The best order of 5 unequal ions in a linear harmonic trap

5 classical particles move on the x axis: 4 of kind A (charge q = 3, trap energy 1.5x² − 0.3x) and 1 of kind B (charge q = 4, trap energy 2x² − 0.8x). A pair at distance r adds qq′/r. Find the order in the ground state, and enclose its energy E₀.

Bounds, including the cost of other orders, are rounded outwards (lower ones down, upper ones up), and the closest rival's energy down and its slack up. Percentages come from the printed bounds.

In a fixed order each pair energy is convex in x′ − x, so it lies above its tangent at trial positions, a constant force qq′/r². The particles then decouple. With G the net force on one from the others and the linear term, minimizing kx²/2 − Gx, where k = q, gives E ≥ E_trial − Σ (kx − G)²/(2k) for that whole order. Take AAAAB at −2.52, −1.21, −0.05, 1.11, 2.51. For each later particle, a row gives the distance, the pair energy and the force on that particle.
A₁ | 1.31, 6.87023, 5.244 | 2.47, 3.64372, 1.475 | 3.63, 2.47934, 0.683 | 5.03, 2.38569, 0.474
A₂ | 1.16, 7.75862, 6.688 | 2.32, 3.87931, 1.672 | 3.72, 3.22581, 0.867
A₃ | 1.16, 7.75862, 6.688 | 2.56, 4.6875, 1.831
A₄ | 1.4, 8.57143, 6.122
particle | G | kx | slack
A₁ | −7.576 | −7.56 | 4.3×10⁻⁵
A₂ | −3.683 | −3.63 | 0.00047
A₃ | −0.056 | −0.15 | 0.0015
A₄ | 3.221 | 3.33 | 0.0020
B₅ | 10.094 | 10.04 | 0.00036
The rows' pair energies sum to 15.37898 + 14.86374 + 12.44612 + 8.57143, and the trap adds 24.96685. The minimum for AAAAB is therefore in [76.2227, 76.2272].

trial for AAAAB | lower | upper | gap/E₀
equal spacing 1.3 from −2.6, matched to the equilibrium | 73.8 | 76.7 | 3.8%
equilibrium rounded to 0.1 | 75.83 | 76.27 | 0.58%
equilibrium rounded to 0.01 | 76.2227 | 76.2272 | 0.0059%
equilibrium rounded to 0.001 | 76.226712 | 76.226730 | 2.4×10⁻⁵%

The closest rival, AAABA, taken at −2.512, −1.198, −0.026, 1.267, 2.714, has the unbalanced forces −0.003, −0.009, 0.01, −0.006, 0.006, so it can't go below its energy less its slack, 76.2448 − 0.0001 = 76.2447. Certifying all 5 orders at their equilibria, in interval arithmetic, took under 0.01 s.
rank | order | spacings | E, at least
1 | AAAAB | 1.31, 1.16, 1.16, 1.41 | 76.226727
2 | AAABA | 1.31, 1.17, 1.29, 1.45 | 76.2448
3 | AABAA | 1.32, 1.31, 1.29, 1.31 | 76.565
4 | ABAAA | 1.47, 1.27, 1.16, 1.31 | 77.149
5 | BAAAA | 1.37, 1.14, 1.16, 1.30 | 78.12
The first equilibrium's energy is at most 76.226728. So 76.226727 ≤ E₀ ≤ 76.226728, and the ground state is AAAAB. Any other order costs at least 0.018 more, about 0.024% of E₀.